Onsager's bound for Hg

In atomic units and in the continuum, 80 electrons around a fixed charge 80 have H = Σ (pᵢ²/2 − 80/rᵢ) + Σ 1/rᵢⱼ, with 3160 pairs. Bound the lowest energy E.

Final and intermediate bounds are rounded outwards (lower ones down, upper ones up), with their coefficients rounded in the safe direction. Gaps and percentages come from the printed numbers.

1. Bare shells. The repulsion is positive and can be dropped. The levels −3200/n², with 2n² places each, fill as 2, 8, 18, 32, 20, so E ≥ −3200·(2 + 8/4 + 18/9 + 32/16 + 20/25) = −28160.

2. Screened shells. Let v = δ/(e^(δr) − 1). Lowering the centrifugal 1/r² to v² + δv makes −80v solvable (Eckart), with levels −(80/n − nδ/2)²/2 for all ℓ < n. Once n²δ ≥ 160 a level counts as 0, which is higher. Their filled sum is at least
S = −(80 − δ/2)² − 4(40 − δ)² − 9(80/3 − 3δ/2)² − 16(20 − 2δ)² = −25600 + 2400δ − 177δ²/2, if δ ≥ 6.4, which unbinds n = 5 and leaves 20 of the 80 at zero energy.
A cloud with potential Q(1/r − v) turns p²/2 − 80/r into Q/80 of the screened operator plus 1 − Q/80 of the bare one, and each is filled separately.

3. One kernel for everything. The kernel w = 1/r − v has a positive Fourier transform (Mathieu's inequality), and w(0) = δ/2. So the w-energy of 80 unit charges and a central −Q, self-energies included, isn't negative: Σ 1/rᵢⱼ ≥ QΣ w(rᵢ) − (80 + Q²)δ/4. Here and below, the rows show the best Q from a scan of integers, and a few others.
Q = 40: E ≥ (1/2)S − (1/2)·28160 − (80/4 + 1600/4)δ ≥ −26880 + 780δ − 44.25δ², at least −23450 for δ = 8.8.
Q = 51: E ≥ (51/80)S − (29/80)·28160 − (80/4 + 2601/4)δ ≥ −26530 + 859.7δ − 56.42δ², at least −23260 for δ = 7.6.
Q = 80: E ≥ S − (80/4 + 6400/4)δ ≥ −25600 + 780δ − 88.5δ², at least −24240 for δ = 6.4.

4. Onsager's inequality. The kernel (1 − e^(−μr))/r < 1/r is positive definite, and completing its square about a potential u(r)/r with u(0) = 0 gives Σ 1/rᵢⱼ ≥ Σ u(rᵢ)/rᵢ − ½∫(u′² + u″²/μ²)dr − 40μ. For u = Q(1 − rv) the integral term is Q²(δ + δ³/(5μ²))(15 − π²)/36, and (15 − π²)/36 < 1/7. The best μ/δ is near (Q²/700)^(1/3).
Q = 40, μ = 1.3δ: E ≥ (1/2)S − (1/2)·28160 − (1600/7 + 1600/(35·1.3²) + 80·1.3/2)δ ≥ −26880 + 892.3δ − 44.25δ², at least −22390 for δ = 10.
Q = 60, μ = 1.7δ: E ≥ (3/4)S − (1/4)·28160 − (3600/7 + 3600/(35·1.7²) + 80·1.7/2)δ ≥ −26240 + 1182δ − 66.38δ², at least −20980 for δ = 8.9.
Q = 80, μ = 2.1δ: E ≥ S − (6400/7 + 6400/(35·2.1²) + 80·2.1/2)δ ≥ −25600 + 1360δ − 88.5δ², at least −20380 for δ = 7.7.

5. A trial state. For this bound, take the filling 1s² 2p⁶ 2s² 3d¹⁰ 3s² 3p⁶ 4f¹⁴ 4s² 4p⁶ 4d¹⁰ 5g¹⁸ 5s², which needn't be the atom's own. Average over determinants and drop exchange. By Newton's theorem each pair repels by at most ⟨1/r⟩ of its later member, so each subshell sees a point charge Z* and can be hydrogenic. Within a nodeless one there is a further factor 1 − C(4n, 2n)/16ⁿ, at most 5/8 for 1s, 0.73 for 2p, 0.78 for 3d, 0.81 for 4f and 0.83 for 5g. Some combination of hydrogenic 1s, 2s, 3s, 4s and 5s is orthogonal to the 1s, 2s, 3s and 4s already chosen, and serves as 5s with energy at most −Z*²/50; likewise for 2s, 3s, 3p, 4s, 4p and 4d.
1s²: Z* = 80 − 5/16 = 79.6875, energy −2·79.6875²/2 ≤ −6350
2p⁶: Z* = 80 − 2 − 2.5·0.73 = 76.175, energy −6·76.175²/8 ≤ −4351
2s²: Z* = 80 − 8 − 0.5 = 71.5, energy −2·71.5²/8 ≤ −1278
3d¹⁰: Z* = 80 − 10 − 4.5·0.78 = 66.49, energy −10·66.49²/18 ≤ −2456
3s²: Z* = 80 − 20 − 0.5 = 59.5, energy −2·59.5²/18 ≤ −393
3p⁶: Z* = 80 − 22 − 2.5 = 55.5, energy −6·55.5²/18 ≤ −1026
4f¹⁴: Z* = 80 − 28 − 6.5·0.81 = 46.735, energy −14·46.735²/32 ≤ −955
4s²: Z* = 80 − 42 − 0.5 = 37.5, energy −2·37.5²/32 ≤ −87
4p⁶: Z* = 80 − 44 − 2.5 = 33.5, energy −6·33.5²/32 ≤ −210
4d¹⁰: Z* = 80 − 50 − 4.5 = 25.5, energy −10·25.5²/32 ≤ −203
5g¹⁸: Z* = 80 − 60 − 8.5·0.83 = 12.945, energy −18·12.945²/50 ≤ −60
5s²: Z* = 80 − 78 − 0.5 = 1.5, energy −2·1.5²/50 = −0.09
The sum is −17369.09, and rounding up, E ≤ −17360.

Result: −20380 ≤ E ≤ −17360. Relative to the trial state's total binding, 17360, the gaps are 62.2% (no repulsion), 34.0% (Onsager, one kernel) and 17.4% (Onsager). Screening with Q = 80 closes 72.0% of the first gap.

Uncertified slack: at Q = 80 and δ = 7.7 the true one-particle levels are 1s² −2899, 2s² −522, 2p⁶ −517, 3s² −114, 3p⁶ −110, 3d¹⁰ −100, 4s² −11, 4p⁶ −7.4, 4d¹⁰ −0.92, with 34 left near zero. They sum to about −11908, against S ≈ −12367, so step 2 loses 459. A numerical mean field with exchange gives −18409, which is 1049 below the trial bound. That leaves 1512 of the gap 3020 to Onsager's step and that estimate's own error.